The mixture A₅B₂C in a one-dimensional trap, with contact forces

Five bosons A of mass 6, two bosons B of mass 1 and one particle C of mass 4 move in ℝ, each with p²/2m + ½mx² (ħ = ω = 1). A pair at distance r has V = 0.5δ(r) for AA, V = −0.75δ(r) for AB, V = −0.25δ(r) for AC, V = 0.5δ(r) for BB and V = −0.25δ(r) for BC. E is the ground-state energy.

Bounds, including those on the pairs' levels, are rounded outwards (lower ones down, upper ones up). The gap and percentages come from the printed numbers.

The total mass is 30 + 2 + 4 = 36. Post's identity makes H − 1/2 a sum of pair terms ½wp² + ½kr² + V, with k = mm′/36 and w = (m + m′)²/(36mm′). For gδ(r) the lowest level is η√(wk), where 2Γ(¾ − η/2)/Γ(¼ − η/2) = −γ and γ = g/(w³k)^¼.
pair | number | k | w | √(wk) | γ | η | level ≥
AA | 10 | 1 | 1/9 | 0.33333 | 2.5981 | 1.15322 | 0.3844
AB | 10 | 1/6 | 49/216 | 0.194444 | −3.5710204 | −6.356690 | −1.2361
AC | 5 | 2/3 | 25/216 | 0.2778 | −1.3943 | −0.8692 | −0.2415
BB | 1 | 1/36 | 1/9 | 0.055555556 | 6.363961 | 1.33559993 | 0.0741
BC | 2 | 1/9 | 25/144 | 0.1389 | −1.610 | −1.2133 | −0.1686
So E ≥ 0.5 + 10 × 0.3844 − 10 × 1.2361 − 5 × 0.2415 + 0.0741 − 2 × 0.1686 = −9.4876.

The internal kinetic energy of A₅ and B₂ can be reshared, since any normalized mix of pᵢ − P/N, pⱼ − P′/N′ and two species' relative momentum is conjugate to r, with P and P′ their total momenta. A share s from N bosons of total mass M gives like pairs w = 4s/M, and n unlike pairs √w = Σ√(s(N − 1)²/Mn) + √((M + M′)²/36MM′n). A gives 0.276 (was 5/6) to AA, 0.588 (was 1/18) to AB and 0.136 (was 1/9) to AC; B gives 0.943 (was 5/6) to AB, 0.003 (was 1/18) to BB and 0.054 (was 1/9) to BC (0.12 s to optimize).
pair | w, rounded down | √(wk) | γ | η | level ≥
AA | 0.276 × 2/15 ≥ 0.036800 | 0.19183 | 5.951 | 1.32532 | 0.2542
AB | [√(0.588 × 4/75) + √(0.943 × 1/20) + √(32/675)]² ≥ 0.37449 | 0.24983 | −2.45199 | −2.96622 | −0.7411
AC | [√(0.136 × 8/75) + √(289/5400)]² ≥ 0.12375 | 0.28723 | −1.32603 | −0.76876 | −0.2209
BB | 0.003 × 2 ≥ 0.0060000 | 0.01291 | 56.81 | 1.4803 | 0.0191
BC | [√(0.054 × 1/4) + √(1/16)]² ≥ 0.13409 | 0.1221 | −1.95413 | −1.8493 | −0.2258
Now E ≥ 0.5 + 10 × 0.2542 − 10 × 0.7411 − 5 × 0.2209 + 0.0191 − 2 × 0.2258 = −5.9060.

From above take exp(−½Σar²), with a = 0.38 for AA, 0.73 for AB, 1.3 for AC, −0.12 for BB and 0.36 for BC. A pair has ⟨r²⟩ = (1/2)R and ⟨δ⟩ = 1/√(πR), where R is its resistance in a network of conductances a. Modes within A have stiffness 5 × 0.38 + 2 × 0.73 + 1 × 1.3 = 4.66 and within B have stiffness 5 × 0.73 − 2 × 0.12 + 1 × 0.36 = 3.77. Energies are rounded up.
pair | R | (1/4)a(1/m + 1/m′) | (1/4)kR | ⟨V⟩ | all such pairs
AA | 2/4.66 ≈ 0.4292 | 0.0317 | 0.1073 | 0.4306 | 5.6960
AB | (4/5)/4.66 + (1/2)/3.77 + 1/7.9482 ≈ 0.4301145 | 0.2130 | 0.0180 | −0.6451 | −4.1410
AC | (4/5)/4.66 + 1/7.1554 ≈ 0.31143 | 0.1355 | 0.0520 | −0.2527 | −0.3260
BB | 2/3.77 ≈ 0.5305 | −0.0600 | 0.0037 | 0.3874 | 0.3311
BC | (1/2)/3.77 + 1/4.158 ≈ 0.3731 | 0.1125 | 0.0104 | −0.2309 | −0.2160
With the centre of mass, E ≤ 1.8441.

So −5.9060 ≤ E ≤ 1.8441. The gap 7.7501 is 60% of the trial state's Σ|⟨V⟩| = 12.9, and resharing closed 32% of Post's. Gaussians of the unrounded widths overshoot the reshared levels by totals of 3.0514 for AA, 3.3167 for AB, 0.5977 for AC, 0.3748 for BB and 0.1903 for BC, leaving 0.2192 for the trial state's extra kinetic energy and rounding. Attraction wins, as E is below the free 4. Without the trap this state has internal energy −0.193 or less, so some of the atoms bind by themselves.

Changing only AB gives:
V for AB | A's share to AB | Post | reshared | upper
0.75δ(r) | 0.053 | 5.262 | 5.530 | 9.862
−0.375δ(r) | 0.253 | −0.091 | 0.454 | 4.701
−1.5δ(r) | 0.891 | −46.710 | −26.420 | −6.626